Ternary alloy on the centred rectangular lattice: how to share the energy among clusters

The infinite centred rectangular lattice consists of the integer points (x, y) with x + y even, with metric R² = x² + 2y². Each site holds an atom X, Y or Z. An X or Y has the energy −μ, and a pair of them has V, labelled by its symmetry class and species. Z has no energy.

class | R² | example | pairs per site
1 | 3 | (0,0) to (1,1) | 2
2 | 4 | (0,0) to (2,0) | 1

Bound the ground-state energy per site, E₀, for (V₁_XX, V₁_YY, V₁_XY, V₂_XX, V₂_YY, V₂_XY, μ_X, μ_Y) = (10, 4, 8, 2, 6, −8, 5, 24), (10, 7, 3, −8, 3, 6, 14, 15) and (12, 10, 4, 8, 1, −3, 16, 20).

With θ and P the fractions of sites and of ordered pairs that hold those species, the energy per site is E = 2V₁_XX P₁_XX + 2V₁_YY P₁_YY + 4V₁_XY P₁_XY + V₂_XX P₂_XX + V₂_YY P₂_YY + 2V₂_XY P₂_XY − μ_X θ_X − μ_Y θ_Y. If a cluster's energy ε averages to E over its symmetry images, then E₀ ≥ min ε. Equal shares divide each coefficient by the number of such terms in the cluster. Optimized shares, from a linear program, move weight between terms that are congruent under the lattice's symmetries. Consistent marginals also allow differences of congruent products that are not in H, which average to zero too. Every bound is checked exactly on all states. The clusters need not be nested, and a site's letter also stands for its value.

sites | cluster | terms in θ_X, θ_Y, P₁_XX, P₁_YY, P₁_XY, P₂_XX, P₂_YY, P₂_XY | states up to symmetry
4 | a (1,−1), b (0,0), c (2,0), d (1,1) | 4, 4, 4, 4, 8, 1, 1, 2 | 36
5 | a (0,0), b (2,0), c (1,1), d (0,2), e (2,2) | 5, 5, 4, 4, 8, 2, 2, 4 | 81
6 | a (1,−1), b (0,0), c (2,0), d (0,2), e (2,2), f (1,3) | 6, 6, 4, 4, 8, 2, 2, 4 | 216
7 | a (0,0), b (2,0), c (−1,1), d (1,1), e (3,1), f (0,2), g (2,2) | 7, 7, 8, 8, 16, 4, 4, 8 | 648

The 4-site cluster can be checked by hand. The table below lists its states up to symmetry, with their sums of the terms in θ_X, θ_Y, P₁_XX, P₁_YY, P₁_XY, P₂_XX, P₂_YY, P₂_XY, and their energies.
For (10, 4, 8, 2, 6, −8, 5, 24), equal shares for (θ_X, θ_Y, P₁_XX, P₁_YY, P₁_XY, P₂_XX, P₂_YY, P₂_XY) are (−5/4, −6, 5, 2, 4, 2, 6, −8), which gives ε₁ ≥ −61/4. Adding −(97/20)(aˣ + dˣ) + (97/20)(bˣ + cˣ) + (9/5)(aʸ + dʸ) − (9/5)(bʸ + cʸ) (aˣ is 1 if a holds X, and otherwise 0), which averages to 0, gives ε₁′ ≥ −61/5.
For (10, 7, 3, −8, 3, 6, 14, 15), equal shares are (−7/2, −15/4, 5, 7/2, 3/2, −8, 3, 6), which gives ε₂ ≥ −33/2. Adding −(13/8)(aˣ + dˣ) + (13/8)(bˣ + cˣ) + (3/4)(aʸ + dʸ) − (3/4)(bʸ + cʸ), which averages to 0, gives ε₂′ ≥ −47/4.
For (12, 10, 4, 8, 1, −3, 16, 20), equal shares are (−4, −5, 6, 5, 2, 8, 1, −3), which gives ε₃ ≥ −12. Adding −(5/4)(aˣ + dˣ) + (5/4)(bˣ + cˣ) − (1/4)(aʸ + dʸ) + (1/4)(bʸ + cʸ) − (3/8)(aʸbˣ + aʸcˣ + bˣdʸ + cˣdʸ) + (3/8)(aˣbʸ + aˣcʸ + bʸdˣ + cʸdˣ), which averages to 0, gives ε₃′ ≥ −21/2.

abcd | sums of its terms | 4ε₁ | 10ε₁′ | 4ε₂ | 8ε₂′ | ε₃ | 8ε₃′
ZZZZ | 0, 0, 0, 0, 0, 0, 0, 0 | 0 | 0 | 0 | 0 | 0 | 0
ZZZX | 1, 0, 0, 0, 0, 0, 0, 0 | −5 | −61 | −14 | −41 | −4 | −42
ZZZY | 0, 1, 0, 0, 0, 0, 0, 0 | −24 | −42 | −15 | −24 | −5 | −42
ZZXZ | 1, 0, 0, 0, 0, 0, 0, 0 | −5 | 36 | −14 | −15 | −4 | −22
ZZXX | 2, 0, 1, 0, 0, 0, 0, 0 | 10 | 25 | −8 | −16 | −2 | −16
ZZXY | 1, 1, 0, 0, 1, 0, 0, 0 | −13 | 34 | −23 | −27 | −7 | −51
ZZYZ | 0, 1, 0, 0, 0, 0, 0, 0 | −24 | −78 | −15 | −36 | −5 | −38
ZZYX | 1, 1, 0, 0, 1, 0, 0, 0 | −13 | −99 | −23 | −65 | −7 | −61
ZZYY | 0, 2, 0, 1, 0, 0, 0, 0 | −40 | −100 | −16 | −32 | −5 | −40
ZXXZ | 2, 0, 0, 0, 0, 1, 0, 0 | −2 | 92 | −60 | −94 | 0 | 20
ZXXX | 3, 0, 2, 0, 0, 1, 0, 0 | 33 | 131 | −34 | −55 | 8 | 74
ZXXY | 2, 1, 0, 0, 2, 1, 0, 0 | 6 | 130 | −63 | −94 | −1 | 4
ZXYZ | 1, 1, 0, 0, 0, 0, 0, 1 | −61 | −122 | −5 | −3 | −12 | −84
ZXYX | 2, 1, 1, 0, 1, 0, 0, 1 | −30 | −93 | 7 | 8 | −8 | −59
ZXYY | 1, 2, 0, 1, 1, 0, 0, 1 | −61 | −104 | 0 | 13 | −10 | −73
ZYYZ | 0, 2, 0, 0, 0, 0, 1, 0 | −24 | −96 | −18 | −48 | −9 | −68
ZYYX | 1, 2, 0, 0, 2, 0, 1, 0 | 3 | −77 | −20 | −65 | −9 | −72
ZYYY | 0, 3, 0, 2, 0, 0, 1, 0 | −32 | −98 | −5 | −16 | −4 | −30
XZZX | 2, 0, 0, 0, 0, 0, 0, 0 | −10 | −122 | −28 | −82 | −8 | −84
XZZY | 1, 1, 0, 0, 0, 0, 0, 0 | −29 | −103 | −29 | −65 | −9 | −84
XZXX | 3, 0, 2, 0, 0, 0, 0, 0 | 25 | 14 | −2 | −17 | 0 | −10
XZXY | 2, 1, 1, 0, 1, 0, 0, 0 | 2 | 23 | −17 | −28 | −5 | −45
XZYX | 2, 1, 0, 0, 2, 0, 0, 0 | −2 | −120 | −31 | −94 | −9 | −84
XZYY | 1, 2, 0, 1, 1, 0, 0, 0 | −29 | −121 | −24 | −61 | −7 | −63
XXXX | 4, 0, 4, 0, 0, 1, 0, 0 | 68 | 170 | −8 | −16 | 16 | 128
XXXY | 3, 1, 2, 0, 2, 1, 0, 0 | 41 | 169 | −37 | −55 | 7 | 58
XXYX | 3, 1, 2, 0, 2, 0, 0, 1 | 1 | −64 | 19 | 19 | −4 | −34
XXYY | 2, 2, 1, 1, 2, 0, 0, 1 | −30 | −75 | 12 | 24 | −6 | −48
XYYX | 2, 2, 0, 0, 4, 0, 1, 0 | 30 | −58 | −22 | −82 | −9 | −76
XYYY | 1, 3, 0, 2, 2, 0, 1, 0 | −5 | −79 | −7 | −33 | −4 | −34
YZZY | 0, 2, 0, 0, 0, 0, 0, 0 | −48 | −84 | −30 | −48 | −10 | −84
YZXY | 1, 2, 0, 0, 2, 0, 0, 0 | −21 | 32 | −32 | −39 | −10 | −80
YZYY | 0, 3, 0, 2, 0, 0, 0, 0 | −56 | −122 | −17 | −28 | −5 | −42
YXXY | 2, 2, 0, 0, 4, 1, 0, 0 | 14 | 168 | −66 | −94 | −2 | −12
YXYY | 1, 3, 0, 2, 2, 0, 0, 1 | −61 | −86 | 5 | 29 | −8 | −62
YYYY | 0, 4, 0, 4, 0, 0, 1, 0 | −40 | −100 | 8 | 16 | 1 | 8

For (10, 4, 8, 2, 6, −8, 5, 24), take species X where x ≡ 0 mod 5; species Y for 2, 3; otherwise species Z (5-site cell). Its moments (θ_X, θ_Y, P₁_XX, P₁_YY, P₁_XY, P₂_XX, P₂_YY, P₂_XY) are (1/5, 2/5, 0, 1/5, 0, 0, 0, 1/5), so E₀ ≤ −61/5. The table gives a lowest state of each cluster under equal shares, and its lower bounds. Gaps, in brackets, are relative to the ordering energy (a uniformly random configuration’s energy minus this one’s), −35/9 + 61/5 = 374/45. Consistent marginals gain nothing over optimized shares on these clusters.

sites | lowest state | equal | optimized
4 | ZXYZ | −61/4 (37%) | −61/5
5 | XYZXY | −98/5 (89%) | −61/5
6 | ZXYXYZ | −53/3 (66%) | −61/5
7 | XYZZYXY | −96/7 (18%) | −61/5

So E₀ = −61/5. On 4 sites equal shares pick ZXYZ, which, averaged over the cluster's symmetries, gives ⟨bˣ⟩ = 1/2 but ⟨aˣ⟩ = 0, although these are congruent.

For (10, 7, 3, −8, 3, 6, 14, 15), take species Y at (0,0); species Z at (0,2); otherwise species X, with periods (2,2), (2,−2) (4-site cell). Its moments are (1/2, 1/4, 0, 0, 1/4, 1/2, 0, 0), so E₀ ≤ −47/4. Gaps, in brackets, are relative to the ordering energy, −34/9 + 47/4 = 287/36. Consistent marginals gain nothing over optimized shares on these clusters.

sites | lowest state | equal | optimized
4 | YXXY | −33/2 (60%) | −47/4
5 | XXZXX | −96/5 (93%) | −47/4
6 | ZXXXXZ | −52/3 (70%) | −47/4
7 | XXYZYXX | −93/7 (19%) | −47/4

So E₀ = −47/4.

For (12, 10, 4, 8, 1, −3, 16, 20), take species Y at (0,0); species X at (0,2); otherwise species Z, with periods (2,2), (2,−2) (4-site cell). Its moments are (1/4, 1/4, 0, 0, 0, 0, 0, 1/4), so E₀ ≤ −21/2. Gaps, in brackets, are relative to the ordering energy, −5 + 21/2 = 11/2. Consistent marginals gain nothing over optimized shares on these clusters.

sites | lowest state | equal | optimized
4 | ZXYZ | −12 (27%) | −21/2
5 | XYZXY | −87/5 (125%) | −21/2
6 | ZXYXYZ | −15 (82%) | −21/2
7 | XYYZXXY | −181/14 (44%) | −21/2

So E₀ = −21/2.

The linear programs for the two largest clusters took 0.08 s on 6 sites and 0.2 s on 7 sites.